Ising model on the honeycomb lattice, with J₁, J₂, J₃, J₅ and h

The infinite honeycomb lattice consists of the integer points (x, y) with x − y not divisible by 3, with metric R² = x² + xy + y². Each site has a spin σ = ±1, and H = Σ J σᵢσⱼ − Σ h σᵢ, counting each pair once, with couplings labelled by symmetry class.

class | R² | example | pairs per site
1 | 1 | (1,0) to (0,1) | 3/2
2 | 3 | (2,0) to (0,1) | 3
3 | 4 | (−1,0) to (1,0) | 3/2
5 | 9 | (−2,0) to (1,0) | 3

Bound the ground-state energy per site, E₀, for (J₁, J₂, J₃, J₅, h) = (6, −2, −1, 2, 2), (10, 3, −1, −1, 1), (3, 1, 1, 1, 23), (2, 2, 2, 1, 22) and (20, 4, 1, 1, 38).

With spatial averages M = ⟨σ⟩ and C = ⟨σᵢσⱼ⟩, the energy per site is E = (3/2)J₁C₁ + 3J₂C₂ + (3/2)J₃C₃ + 3J₅C₅ − hM. An inequality that holds in every state of a small cluster can be averaged over all the cluster's symmetry images. That makes it a linear constraint on these moments in any configuration, periodic or not. Below, a, b, c, … are the values on a cluster's sites, in order, and brackets give the classes of their pairs. Each step adds a constraint that the last optimum violates, and minimizes E again. The steps were picked from a wider search, with the final certificate known.

For (6, −2, −1, 2, 2), E = −2M + 9C₁ − 6C₂ − (3/2)C₃ + 6C₅. Term by term, E ≥ −49/2 at the moments (M, C₁, C₂, C₃, C₅) = (1, −1, 1, 1, −1).
On the pair a (1,0), b (0,1) [in class 1], L₁ = ⟨(1−a)(1−b)⟩ = 1 − 2M + C₁ ≥ 0. It was −2 at the last optimum; now linear programming gives E ≥ −45/2 at (0, −1, 1, 1, −1).
On the triangle a (−1,0), b (2,0), c (0,1) [ac, bc in class 2; ab in 5], ⟨(a+b−c)²⟩ = 3 − 4C₂ + 2C₅ ≥ 1, as the sum is odd, so L₂ = 1 − 2C₂ + C₅ ≥ 0. It was −2; now E ≥ −33/2 at (0, −1, 0, 1, −1).
On (1,0), (2,0), (0,1) [ab, ac in 1; bc in 2], (a+b+c)² ≥ 1 gives L₃ = 1 + 2C₁ + C₂ ≥ 0. It was −1; now E ≥ −25/2 at (1/4, −1/2, 0, 1, −1).
On (−1,0), (1,0), (0,1) [bc in 1; ac in 2; ab in 3], (b+c−a)² ≥ 1 gives L₄ = 1 + C₁ − C₂ − C₃ ≥ 0. It was −1/2; now E ≥ −47/4 at (1/4, −1/2, 0, 1/2, −1).
On (0,1), (3,1), (0,4) [all pairs in class 5], (a+b+c)² ≥ 1 gives L₅ = 1 + 3C₅ ≥ 0. It was −2; now E ≥ −31/3 at (1/6, −2/3, 1/3, 0, −1/3).
On the centred triangle a (−1,0), b (2,0), c (0,1), d (−1,3) [ac, bc, cd in 2; ab, ad, bd in 5], ⟨(a+b−c+d−1)²⟩ = 5 − 4M − 6C₂ + 6C₅ ≥ 1, so L₆ = 2 − 2M − 3C₂ + 3C₅ ≥ 0. It was −1/3; now E ≥ −10 at (0, −2/3, 1/3, 0, −1/3).
The certificate is E + 10 = (21/8)L₂ + (15/4)L₃ + (3/2)L₄ + (1/8)L₅ + L₆, in which no term is negative. From above, a search of periodic cells suggests σ = −1 only where x − y ≡ 1, 4, 8, 11 mod 12 (8-site cell). Per cell 10 of 12, 8 of 24, 6 of 12 and 16 of 24 pairs are antiparallel, which matches the optimum, so E₀ = −10.
Relative to the ordering energy (a uniformly random configuration’s energy minus this one’s), 10, the gap went 145%, 125%, 65%, 25%, 18%, 3.3%, 0, and dropping one constraint reopens it to 35% (L₂), 25% (L₃), 16% (L₄), 2.5% (L₅) or 3.3% (L₆). For general couplings the multipliers are (3J₁ − 12J₂ + 9J₃ − 6h)/8 on L₂, (3J₁ + 3J₃)/4 on L₃, −3J₃/2 on L₄, (4J₂ + 8J₅ − J₁ − 3J₃ − 2h)/8 on L₅ and h/2 on L₆. Varying h alone, the proof holds for 0 ≤ h ≤ 5/2.

For (10, 3, −1, −1, 1), E = −M + 15C₁ + 9C₂ − (3/2)C₃ − 3C₅. With L₁ to L₆, E ≥ −14 at (1/2, 0, −1, 1, 1).
On (−1,0), (1,0), (2,0) [bc in 1; ab in 3; ac in 5], (b+c−a)² ≥ 1 gives L₇ = 1 + C₁ − C₃ − C₅ ≥ 0. It was −1; now E ≥ −25/2 at (1/2, 0, −1, 0, 1).
On (2,0), (0,1), (1,2) [all pairs in class 2], (a+b+c)² ≥ 1 gives L₈ = 1 + 3C₂ ≥ 0. It was −2; now E ≥ −65/6 at (1/3, −1/3, −1/3, −1/3, 1).
On the centred triangle a (1,−1), b (1,0), c (2,0), d (0,1) [ab, bc, bd in 1; ac, ad, cd in 2], ⟨(a+b+c+d−1)²⟩ = 5 − 8M + 6C₁ + 6C₂ ≥ 1, so L₉ = 2 − 4M + 3C₁ + 3C₂ ≥ 0. It was −4/3; now E ≥ −21/2 at (0, −1/3, −1/3, −1/3, 1).
On a (1,0), b (2,0), c (0,1), d (2,1), e (0,2) [ab, ac, bd, ce in 1; ad, ae, bc, de in 2; be, cd in 3], ⟨(a+b+c+d+e)²⟩ = 5 + 8C₁ + 8C₂ + 4C₃ ≥ 1, so L₁₀ = 1 + 2C₁ + 2C₂ + C₃ ≥ 0. It was −2/3; now E ≥ −19/2 at (0, −1/3, −1/3, 1/3, 1/3).
The certificate is E + 19/2 = (33/8)L₃ + 3L₇ + (3/8)L₈ + (1/4)L₉ + (3/2)L₁₀. Take σ = −1 only where 4x − y ≡ 1, 2, 4, 11 mod 12 (8-site cell). Per cell 8 of 12, 16 of 24, 4 of 12 and 8 of 24 pairs are antiparallel, which matches the optimum, so E₀ = −19/2.
Relative to the ordering energy, 19/2, the gap went 47%, 32%, 14%, 11%, 0, and dropping one constraint reopens it to 19% (L₃), 32% (L₇), 7.9% (L₈), 3.5% (L₉) or 11% (L₁₀). The simpler choice of σ = −1 only where x + y ≡ 0 mod 2 (4-site cell) has moments (0, −1/3, −1/3, 1, −1/3), so the certificate's nonzero term is L₁₀ = 2/3, and it lies (3/2)·(2/3) = 1 above the lower bound.

For (3, 1, 1, 1, 23), E = −23M + (9/2)C₁ + 3C₂ + (3/2)C₃ + 3C₅. With L₁ to L₁₀, E ≥ −22 at (1, 1, −1/3, −1, −1/3).
On (−2,0), (1,0) [in class 5], L₁₁ = ⟨(1−a)(1−b)⟩ = 1 − 2M + C₅ ≥ 0. It was −4/3; now E ≥ −18 at (1, 1, −1/3, −1, 1).
On (2,0), (0,1) [in class 2], L₁₂ = ⟨(1−a)(1−b)⟩ = 1 − 2M + C₂ ≥ 0. It was −4/3; now E ≥ −14 at (1, 1, 1, −1, 1).
On (−1,0), (1,0) [in class 3], L₁₃ = ⟨(1−a)(1−b)⟩ = 1 − 2M + C₃ ≥ 0. It was −2; now E ≥ −23/2 at (1/2, 0, 0, 0, 0).
On the sites of L₁₀, ⟨(a+b+c+d+e−2)²⟩ = 9 − 20M + 8C₁ + 8C₂ + 4C₃ ≥ 1, so L₁₄ = 2 − 5M + 2C₁ + 2C₂ + C₃ ≥ 0. It was −1/2; now E ≥ −57/5 at (3/5, 1/5, 1/5, 1/5, 1/5).
On the regular hexagon a (1,0), b (2,0), c (0,1), d (2,1), e (0,2), f (1,2) [ab, ac, bd, ce, df, ef in 1; ad, ae, bc, bf, cf, de in 2; af, be, cd in 3], ⟨(a+b+c+d+e+f−3)²⟩ = 15 − 36M + 12C₁ + 12C₂ + 6C₃ ≥ 1, so L₁₅ = 7 − 18M + 6C₁ + 6C₂ + 3C₃ ≥ 0. It was −4/5; now E ≥ −34/3 at (2/3, 1/3, 1/3, 1/3, 1/3).
The certificate is E + 34/3 = 4L₁ + 3L₁₁ + (5/2)L₁₂ + (5/4)L₁₃ + (1/12)L₁₅. Take σ = −1 only where 4x − y ≡ 1, 8 mod 18 (12-site cell). Per cell 6 of 18, 12 of 36, 6 of 18 and 12 of 36 pairs are antiparallel, which matches the optimum, so E₀ = −34/3.
Relative to the ordering energy, 34/3, the gap went 94%, 59%, 24%, 1.5%, 0.59%, 0, and dropping one constraint reopens it to 12% (L₁), 5.9% (L₁₁), 15% (L₁₂), 15% (L₁₃) or 0.59% (L₁₅). As M = 2/3 − (1/2)L₁ − (1/2)L₁₂ − (1/4)L₁₃ + (1/12)L₁₅, any configuration within ε of E₀ has 2/3 − (1/5)ε ≤ M ≤ 2/3 + ε.

For (2, 2, 2, 1, 22), E = −22M + 3C₁ + 6C₂ + 3C₃ + 3C₅. With L₁ to L₁₅, E ≥ −31/3 at (1/3, 1/3, −1/3, −1/3, −1/3).
On a (1,−1), b (−1,0), c (1,0), d (2,0), e (0,1) [ac, cd, ce in 1; ab, ad, ae, be, de in 2; bc in 3; bd in 5], ⟨(a+b+c+d+e−2)²⟩ = 9 − 20M + 6C₁ + 10C₂ + 2C₃ + 2C₅ ≥ 1, so L₁₆ = 4 − 10M + 3C₁ + 5C₂ + C₃ + C₅ ≥ 0. It was −2/3; now E ≥ −10 at (1/2, 1/3, 0, 0, 0).
The certificate is E + 10 = (5/2)L₁₁ + 2L₁₂ + (7/4)L₁₃ + (1/4)L₁₅ + (1/2)L₁₆. Take σ = −1 only at (1,0), (0,1), with periods (2,2), (−2,4) (8-site 2×2 cell). Per cell 4 of 12, 12 of 24, 6 of 12 and 12 of 24 pairs are antiparallel, which matches the optimum, so E₀ = −10.
Relative to the ordering energy, 10, the gap went 3.3%, 0, and dropping one constraint reopens it to 7.1% (L₁₁), 13% (L₁₂), 17% (L₁₃), 2.0% (L₁₅) or 3.3% (L₁₆). For general couplings the multipliers are (6J₅ + h − 6J₂ − 3J₃)/4 on L₁₁, (h − 3J₁ − 3J₃ − 6J₅)/2 on L₁₂, (6J₂ + 15J₃ + 6J₅ − 6J₁ − h)/8 on L₁₃, (2J₁ − 6J₂ − 3J₃ − 6J₅ + h)/8 on L₁₅ and (6J₂ + 3J₃ + 6J₅ − h)/4 on L₁₆. Varying h alone, the proof holds for 20 ≤ h ≤ 24. Above 24 the structure is beaten by σ = −1 only where 4x − y ≡ 1, 8 mod 18 (12-site cell), with moments (2/3, 1/3, 1/3, 1/3, 1/3).

For (20, 4, 1, 1, 38), E = −38M + 30C₁ + 12C₂ + (3/2)C₃ + 3C₅. With L₁ to L₁₆, E ≥ −49/2 at (1/5, −3/5, 1/5, −1/5, −1/3).
On a (0,−1), b (1,−1), c (3,−1), d (−1,0), e (1,0), f (2,0), g (0,1), k (0,2), add these lines, whose means follow the arrows:
  −4(a + b + c + e + f + g + k) → −28M
  5(ab + gk) + 3ad + 2(be + cf + ef + eg) → 21C₁
  3bd + 2(ae + bf + ce + ek + fg) − bg − 3dg → 9C₂
  2(bc + fk) − ag → 3C₃
  2(ac + ck) − ak → 3C₅
  2(af + cg) − bk − 3dk → 0, in a further class 4, with R² = 7
Over 2⁸ states the least sum is −16, so L₁₇ = 16 − 28M + 21C₁ + 9C₂ + 3C₃ + 3C₅ ≥ 0. It was −2; now E ≥ −231/10 at (1/5, −3/5, 1/5, 1/5, −1/15).
On the sites of L₁₇, add:
  −2(a + b + c + e + f + g + k) → −14M
  4eg + 3(ad + ef) + 2gk + ab + be + cf → 15C₁
  3fg + 2ek + bf + bg + ce − 2ae − 3dg → 3C₂
  bc + fk − 2ag − 3de → −3C₃
  ac + ck − 2df → 0, in class 5
  bk + cg − (af + dk) → 0, in class 4
Over 2⁸ states the least sum is −11, so L₁₈ = 11 − 14M + 15C₁ + 3C₂ − 3C₃ ≥ 0. It was −4/5; now E ≥ −501/22 at (3/11, −5/11, 5/33, 3/11, −1/3).
On the sites of L₁₇, add:
  −2(a + b + e + g + k) − 3(c + f) → −16M
  2(ad + cf + ef + eg + gk) + ab + be → 12C₁
  2fg + bf + ce + ek − ae − 2dg → 2C₂
  bc + fk − ag − 2de → −C₃
  ac + ck − df → C₅
  cg − dk → 0, in class 4
Over 2⁸ states the least sum is −10, so L₁₉ = 10 − 16M + 12C₁ + 2C₂ − C₃ + C₅ ≥ 0. It was −4/33; now E ≥ −91/4 at (1/4, −1/2, 1/6, 1/6, −1/6).
The certificate is E + 91/4 = (3/8)L₁ + (11/16)L₉ + (15/16)L₁₇ + (3/8)L₁₈ + (3/16)L₁₉. Take σ = −1 only where 2x − 5y ≡ 1, 2, 5, 13, 16, 17 mod 24 (16-site cell). Per cell 18 of 24, 20 of 48, 10 of 24 and 28 of 48 pairs are antiparallel, which matches the optimum, so E₀ = −91/4.
Relative to the ordering energy, 91/4, the gap went 7.7%, 1.5%, 0.10%, 0, and dropping one constraint reopens it to 0.13% (L₁), 1.3% (L₉), 6.6% (L₁₇), 0.66% (L₁₈) or 0.10% (L₁₉). The simpler choice of σ = −1 only where x − y ≡ 1, 5 mod 9 (6-site cell) has moments (1/3, −1/3, 1/9, 1/9, −1/3), so the certificate's nonzero terms are L₁₈ = 4/3 and L₁₉ = 4/9, and it lies (3/8)·(4/3) + (3/16)·(4/9) = 7/12 above the lower bound.

The searches whose results were kept took 1 s.